Random isotopes in a harmonic triangular lattice: the zero-point energy

Atoms of mass 1 on an infinite triangular lattice move in two dimensions. A spring along the unit vector d costs ½K(d·(x_i − x_j))², with K = 1 to first neighbours (3 springs per atom). Independently, with probability 1/2, each atom has its mass multiplied by 2.
Bound the quantum ground-state energy per atom, e, with ħ = 1.

Bounds and ranges, including those in percent, are rounded outwards (lower ends down, upper ends up). Gaps and other percentages come from the printed bounds.

Let ξ = 1 or 1/2 be the factor on an atom's inverse mass, so that ξ_k = ⟨ξᵏ⟩ = 3/4, 5/8, 9/16, 17/32, 33/64. With D the force-constant matrix in mass-weighted coordinates, e = ½ tr √D per atom. This is 1.639776 to 1.639972 if every ξ = 1, and 1.159497 to 1.159635 if every ξ = 1/2. It is jointly concave in the ξ's and, as a trace norm, jointly convex in their square roots. By Jensen's inequality, the uniform crystal with ξ = 3/4 gives e ≤ 1.42026, and that with ξ = 0.7285 ≤ ⟨√ξ⟩² gives e ≥ 1.39958. The latter is also the energy of two pure domains, up to rounding, and in that form e ≥ 1/2 × 1.639776 + 1/2 × 1.159497 ≥ 1.39963.

At most μ₀ = 2 modes per atom can have ω > 0. The moments μ_k = tr Dᵏ per atom are sums over closed walks on the atoms. Staying has the matrix weight Σ K ddᵀ/m, and stepping along a spring −K ddᵀ/m. Using one atom j times brings a factor ξ_j:
μ₁ = 6ξ₁ = 9/2
μ₂ = 18ξ₂ + 6ξ₁² = 117/8
μ₃ = 54ξ₃ + 54ξ₁ξ₂ + (3/2)ξ₁³ = 7209/128
μ₄ = 162ξ₄ + 216ξ₁ξ₃ + 114ξ₂² + 42ξ₁²ξ₂ + (3/2)ξ₁⁴ = 121323/512
μ₅ = 486ξ₅ + 810ξ₁ξ₄ + 900ξ₂ξ₃ + (495/2)ξ₁²ξ₃ + 255ξ₁ξ₂² + 30ξ₁³ξ₂ − (15/4)ξ₁⁵ = 4299867/4096

Now 2e sums ω over the modes, and μ_k sums ω²ᵏ. By Hölder's inequality, e ≤ ½√(μ₀μ₁) ≤ 1.5000 and e ≥ ½√(μ₁³/μ₂) ≥ 1.2480. Polynomials that are nonnegative for ω ≥ 0 and have no odd power beyond ω, summed over the modes, do better:
(ω − 1)²(ω − 2)²(ω² + 6ω + 11) = ω⁶ − 12ω⁴ + 75ω² − 108ω + 44 ≥ 0, so 216e ≤ 44μ₀ + 75μ₁ − 12μ₂ + μ₃, or e ≤ 1.4182.
ω(ω − 1.5)²(ω − 2)²(244ω³ + 1708ω² + 4309ω + 4116) = 244ω⁸ − 3194ω⁶ + 16155.25ω⁴ − 47655ω² + 37044ω ≥ 0, so 74088e ≥ 47655μ₁ − 16155.25μ₂ + 3194μ₃ − 244μ₄, or e ≥ 1.3530.

Such polynomials with n double roots need the moments up to μ_2n, and the best roots are Gauss nodes. The moments are exact, from an expansion in the fluctuations of ξ with the listed number of terms.
n | μ_2n/μ_(2n−1) | terms | e ≥ | e ≤ | gap/upper bound | seconds from n − 1 to n
2 | 4.21 | 636 | 1.361 | 1.418 | 4.0% | 0.005
3 | 4.58 | 4548 | 1.3848 | 1.4074 | 1.6% | 0.02
4 | 4.78 | 30336 | 1.3928 | 1.4041 | 0.80% | 0.1
5 | 4.91 | 190488 | 1.3963 | 1.4027 | 0.46% | 0.7
6 | 5.00 | 1170528 | 1.39815 | 1.40206 | 0.28% | 5
The moments haven't caught up with the lower bound from uniform crystals, and 1.39963 ≤ e ≤ 1.40206.

The random mixture lies at most 0.18% above two pure domains. At other probabilities, with n = 5 or the domains for the lower bound:
probability | μ₁ | μ₂ | e ≥ | e ≤ | excess over domains
0.1 | 5.7 | 22.065 | 1.59174 (domains) | 1.59373 | at most 0.13%
0.25 | 5.25 | 19.21875 | 1.51970 (domains) | 1.52232 | at most 0.18%
0.75 | 3.75 | 10.21875 | 1.27956 (domains) | 1.28225 | at most 0.21%
0.9 | 3.3 | 7.665 | 1.20752 (domains) | 1.20963 | at most 0.18%